Rydberg blockade on a 10-site fragment of the body-centred cubic lattice, at detuning Δ = 0

Among 10 atoms, the blockaded pairs are 1–2, 1–3, 2–4, 2–5, 2–6, 2–7, 3–5, 3–7, 4–8, 4–9, 5–9, 6–8, 6–9, 7–9, 8–10, 9–10. No such pair may be doubly excited. In units of half the Rabi frequency, H = −Σ σˣᵢ − Δk on the allowed configurations, where k counts excited atoms and Δ = 0. Bound the lowest energy E₀.

Bounds, including those on Hψ/ψ, ⟨k⟩ and the cliques' levels, are rounded outwards (lower ones down, upper ones up). Widths come from the printed bounds.

Keeping the blockade only inside the cliques {1,3}, {2,5}, {4}, {6,8}, {7}, {9,10} enlarges the space, which can only lower the energy. Each clique is then a superatom whose drive grows as √size, with lowest level −√2 > −1.415 and −√1 = −1, so E₀ ≥ −4×1.415 − 2×1 = −7.66.

Off-diagonal elements are ≤ 0, so E₀ ≥ min Hψ/ψ for any ψ > 0 (Barta). The N(k) configurations with k excitations leave at most F(k) atoms free to be excited. Take ψ = 0.77ᵏ. Then Hψ/ψ (last column) is lowest for an excited set that leaves the most free:
k | N | such a set | its free atoms | F | −k/0.77 − 0.77F ≥
0 | 1 | {} | {1…10} | 10 | −7.7
1 | 10 | {1} | {4…10} | 7 | −6.69
2 | 29 | {1,5} | {4,6,7,8,10} | 5 | −6.45
3 | 32 | {1,5,7} | {4,6,8,10} | 4 | −6.98
4 | 18 | {1,4,5,6} | {7,10} | 2 | −6.74
5 | 6 | {1,4,5,6,7} | {10} | 1 | −7.27
6 | 1 | {1,4,5,6,7,10} | {} | 0 | −7.8
So this ψ gives E₀ ≥ −7.80. From above, ψ = 0.8ᵏ weights the rows by N×0.64ᵏ ≈ 1, 6.40, 11.9, 8.39, 3.02, 0.644, 0.0687. The unrounded weights give ⟨k⟩ ≥ 2.262, so E₀ ≤ −(2/0.8)⟨k⟩ ≤ −5.65.

Now let ψ be any function of k. Barta gives E₀ ≥ −6.78 if every ratio r(k) = ψ(k+1)/ψ(k) has F(k)r(k) ≤ 6.78 − k/r(k−1). Rounding each down:
  r(0) = 6.78/10 → 0.678
  r(1) = (6.78 − 1/0.678)/7 → 0.757
  r(2) = (6.78 − 2/0.757)/5 → 0.827
  r(3) = (6.78 − 3/0.827)/4 → 0.788
  r(4) = (6.78 − 4/0.788)/2 → 0.851
  r(5) = (6.78 − 5/0.851)/1 → 0.904
and finally 6.78 − 6/0.904 ≈ 0.14 ≥ 0. This is a tridiagonal eigenproblem with squared off-diagonals (k+1)F(k) = 10, 14, 15, 16, 10, 6. Rayleigh's upper bound replaces F(k) by its mean (k+1)N(k+1)/N(k), giving 10, 2²×29/10 ≈ 11.6, 3²×32/29 ≈ 9.93, 4²×18/32 ≈ 9.00, 5²×6/18 ≈ 8.33, 6²×1/6 ≈ 6.00.

Or each excited atom brings its own factor:
atoms | neighbours | factor | true occupation ≈
1, 10 | 1: {2,3} | 0.83 | 0.46
3, 8 | 3: {1,5,7} | 0.55 | 0.02
4, 5, 6, 7 | 4: {2,8,9} | 0.83 | 0.45
2, 9 | 2: {1,4,5,6,7} | 0.55 | 0.01
Of the 97 configurations, none is worse than the first of these three:
  {2,3,8,9} excited, none free: −4/0.55 ≥ −7.273
  {1,4,5,6,7,10} excited, none free: −6/0.83 ≥ −7.229
  none excited, all free: −6×0.83 − 4×0.55 ≥ −7.180
So E₀ ≥ −7.273, against −7.80 with one factor.

Barta's and Rayleigh's bounds, each optimized separately, with parameters counted after symmetry and widths relative to the 6.1207 that driving provably gains:
  ψ(k), from the two tridiagonal eigenvalues (6 parameters): [−6.7768, −5.7468], 17%
  a factor per excited atom (4 parameters): [−7.2112, −6.1108], 18%
  × a function of k (9 parameters): [−6.5205, −6.1153], 6.6%
  × a factor per free atom (13 parameters): [−6.1786, −6.1202], 0.95%
  × second-neighbour pair factors (19 parameters): [−6.1432, −6.1204], 0.37%
  eigenvector (all 97 configurations): [−6.1208, −6.1207]

Eigenvectors also give E₀ ≥ −5.4891 at Δ = −0.25 and −6.8679 at 0.25. By concavity in Δ, the ground state's ⟨k⟩ lies between 4(6.1207 − 5.4891) = 2.5264 and 4(6.8679 − 6.1207) = 2.9888.